One electron on the bare nuclei of C₄H₈O (SMILES CCC(C)=O)

The 13 nuclei of C₄H₈O are fixed by this idealized Z-matrix, in bohr and degrees:
C1
C2 C1 2.85
C3 C2 2.85 C1 113
C4 C3 2.85 C2 116 C1 180
O5 C3 2.3 C2 123 C1 0
H6 C1 2.05 C2 111 C3 −60
H7 C1 2.05 C2 111 C3 60
H8 C1 2.05 C2 110 C3 180
H9 C2 2.05 C1 110 H6 60
H10 C2 2.05 C1 110 H6 180
H11 C4 2.05 C3 110 C2 180
H12 C4 2.05 C3 110 C2 −60
H13 C4 2.05 C3 110 C2 60
One nonrelativistic electron in ℝ³ has H = −½Δ − Σ Zᵢ/rᵢ in atomic units. We enclose the deepest levels of this ion, C₄H₈O³⁹⁺.

Bounds are rounded outwards (lower ones down, upper ones up). Percentages come from the printed numbers.

Near a nucleus Z, the other 12 attract by Φ + U₁ + U₂ + …, where the multipole Uₗ has the angular mean square (Mₗrˡ)²/(2l+1), so M₁ is the field. Its 1s level should be near e = −Z²/2 − Φ. Distances are shown rounded, but all sums use them unrounded.
C1: Φ = 6/2.85 + 6/4.75 + 6/7.35 + 8/5.26 + 3×1/2.05 + 2×1/4.04 + 1/8.79 + 2×1/7.96 ≈ 8.027, so e ≈ −26.027. The fields, 0.74 from C2, 0.29 from O5, 0.27 from C3, 0.24 from H6 and 8 more, combine to M₁ = 1.18; M₂ = 0.232 and M₃ = 0.195.
C2: Φ = 2×6/2.85 + 6/4.83 + 8/4.53 + 2×1/4.06 + 1/4.04 + 2×1/2.05 + 1/6.57 + 2×1/5.33 ≈ 9.459, so e ≈ −27.459. The fields, 0.74 from C1, 0.74 from C3, 0.39 from O5, 0.26 from C4 and 8 more, combine to M₁ = 1.05; M₂ = 0.277 and M₃ = 0.232.
C3: Φ = 6/4.75 + 2×6/2.85 + 8/2.3 + 2×1/5.25 + 1/6.52 + 2×1/3.98 + 3×1/4.04 ≈ 10.731, so e ≈ −28.731. The fields, 1.5 from O5, 0.74 from C2, 0.74 from C4, 0.27 from C1 and 8 more, combine to M₁ = 0.638; M₂ = 0.713 and M₃ = 0.391.
C4: Φ = 6/7.35 + 6/4.83 + 6/2.85 + 8/4.49 + 2×1/7.93 + 1/8.86 + 2×1/5.23 + 3×1/2.05 ≈ 8.155, so e ≈ −26.155. The fields, 0.74 from C3, 0.40 from O5, 0.26 from C2, 0.24 from H11 and 8 more, combine to M₁ = 1.26; M₂ = 0.261 and M₃ = 0.207.
O5: Φ = 6/5.26 + 6/4.53 + 6/2.3 + 6/4.49 + 2×1/5.21 + 1/7.29 + 2×1/5.81 + 1/4.74 + 2×1/5.82 ≈ 7.829, so e ≈ −39.829. The fields, 1.1 from C3, 0.30 from C4, 0.29 from C2, 0.22 from C1 and 8 more, combine to M₁ = 1.89; M₂ = 0.569 and M₃ = 0.218.

Cutting space into disjoint balls and their exterior, with Neumann conditions, lowers every level. For a nucleus alone in a ball of radius d, the slopes of hydrogen's regular s and p solutions at Zd give floors, in units of Z²: O (d = 1) has its first two levels above −0.501×64 and −0.159×64; C (d = 0.9) has its first two levels above −0.504×36 and −0.183×36; H (d = 0.6) has no level under −2.557. In C3's ball the others attract by at most Σ Z/(distance − 0.9) ≈ 6/3.85 + 2×6/1.95 + 8/1.4 + 2×1/4.35 + 1/5.62 + 2×1/3.08 + 3×1/3.14, which rounds up to 15.7. The exterior's potential is harmonic, so it is lowest on some ball's surface. For each ball, here are that attraction, the floors under its first two levels, and the floor under the potential on its surface.
ball | others | first | second | surface
C1 | 11.1 | −29.3 | −17.7 | −17.8
C2 | 13.2 | −31.4 | −19.8 | −19.9
C3 | 15.7 | −33.9 | −22.3 | −22.4
C4 | 11.3 | −29.5 | −17.9 | −18.0
O5 | 11.2 | −43.3 | −21.4 | −19.2
H9 (the worst H) | 12.2 | −14.8 | – | −13.9
So at most 5 levels lie under ρ = −22.4, set by C3's surface, and the ground energy is at least −43.3, against −800 for the united atom.

With that count, Temple's lower bound lies about σ²/(−22.4 − e) under the energy of a trial function with variance σ². A plain 1s has σ² ≈ M₁²/Z² + 9M₂²/2Z⁴ + 45M₃²/Z⁶. The factor 1 + Σ Uₗ(1/(lZ²) + r/((l+1)Z)), over l ≤ L, cancels those multipoles and gains about 9M₁²/4Z⁴ + 15M₂²/2Z⁶ + 525M₃²/8Z⁸.
C1: σ² ≈ 1.18²/36 + 0.232²/288 + 0.195²/1037 ≈ 0.039, and with every remainder bounded it is at most 0.040, costing 0.040/3.63 = 0.011. Polarizing gains 0.0024 + 8.7×10⁻⁶ + 1.5×10⁻⁶, and leaves σ² ≤ 0.00044, 0.00012, 6.8×10⁻⁵ for L = 1, 2, 3.
C2: σ² ≈ 1.05²/36 + 0.277²/288 + 0.232²/1037 ≈ 0.031, and with every remainder bounded it is at most 0.032, costing 0.032/5.06 = 0.0063. Polarizing gains 0.0019 + 1.2×10⁻⁵ + 2.1×10⁻⁶, and leaves σ² ≤ 0.00042, 0.00011, 4.3×10⁻⁵ for L = 1, 2, 3.
C3: σ² ≈ 0.638²/36 + 0.713²/288 + 0.391²/1037 ≈ 0.013, and with every remainder bounded it is at most 0.014, costing 0.014/6.33 = 0.0022. Polarizing gains 0.00071 + 8.2×10⁻⁵ + 6.0×10⁻⁶, and leaves σ² ≤ 0.0022, 0.00023, 3.8×10⁻⁵ for L = 1, 2, 3.
C4: σ² ≈ 1.26²/36 + 0.261²/288 + 0.207²/1037 ≈ 0.044, and with every remainder bounded it is at most 0.046, costing 0.046/3.76 = 0.012. Polarizing gains 0.0028 + 1.1×10⁻⁵ + 1.7×10⁻⁶, and leaves σ² ≤ 0.00056, 0.00015, 8.7×10⁻⁵ for L = 1, 2, 3.
O5: σ² ≈ 1.89²/64 + 0.569²/910 + 0.218²/5825 ≈ 0.056, and with every remainder bounded it is at most 0.057, costing 0.057/17.4 = 0.0033. Polarizing gains 0.0020 + 9.3×10⁻⁶ + 1.9×10⁻⁷, and leaves σ² ≤ 0.00053, 4.4×10⁻⁵, 3.2×10⁻⁵ for L = 1, 2, 3.

Lehmann's method treats the 5 functions together: if (H−λ)(H−ρ) is negative on the span of m of them, m levels lie between λ and ρ. Terms between sites are bounded by Cauchy–Schwarz. This and Ritz's upper bounds take 0.8 s of interval arithmetic. The table has each level's enclosure without polarization, its widths before rounding as L grows, and the best enclosure.
level | near | L=0 | widths at L=1, 2, 3 | best | width/Φ
1 | O5 | [−39.8323, −39.8289] | 3×10⁻⁵, 2×10⁻⁶, 2×10⁻⁶ | [−39.830943, −39.830940] | 4×10⁻⁵%
2 | C3 | [−28.7329, −28.7307] | 0.0003, 4×10⁻⁵, 7×10⁻⁶ | [−28.731549, −28.731541] | 7×10⁻⁵%
3 | C2 | [−27.4655, −27.4592] | 8×10⁻⁵, 2×10⁻⁵, 8×10⁻⁶ | [−27.461225, −27.461216] | 0.0001%
4 | C4 | [−26.167, −26.154] | 0.0001, 4×10⁻⁵, 2×10⁻⁵ | [−26.15764, −26.15761] | 0.0004%
5 | C1 | [−26.039, −26.027] | 0.0001, 3×10⁻⁵, 2×10⁻⁵ | [−26.02984, −26.02982] | 0.0002%

The C levels spread over at least 2.70, from C3 up to C1. To more digits C4's e is in [−26.1548105, −26.1548104], so level 4 lies between 0.00279 and 0.00283 below it. The balls' −43.3 was 8.7% too low.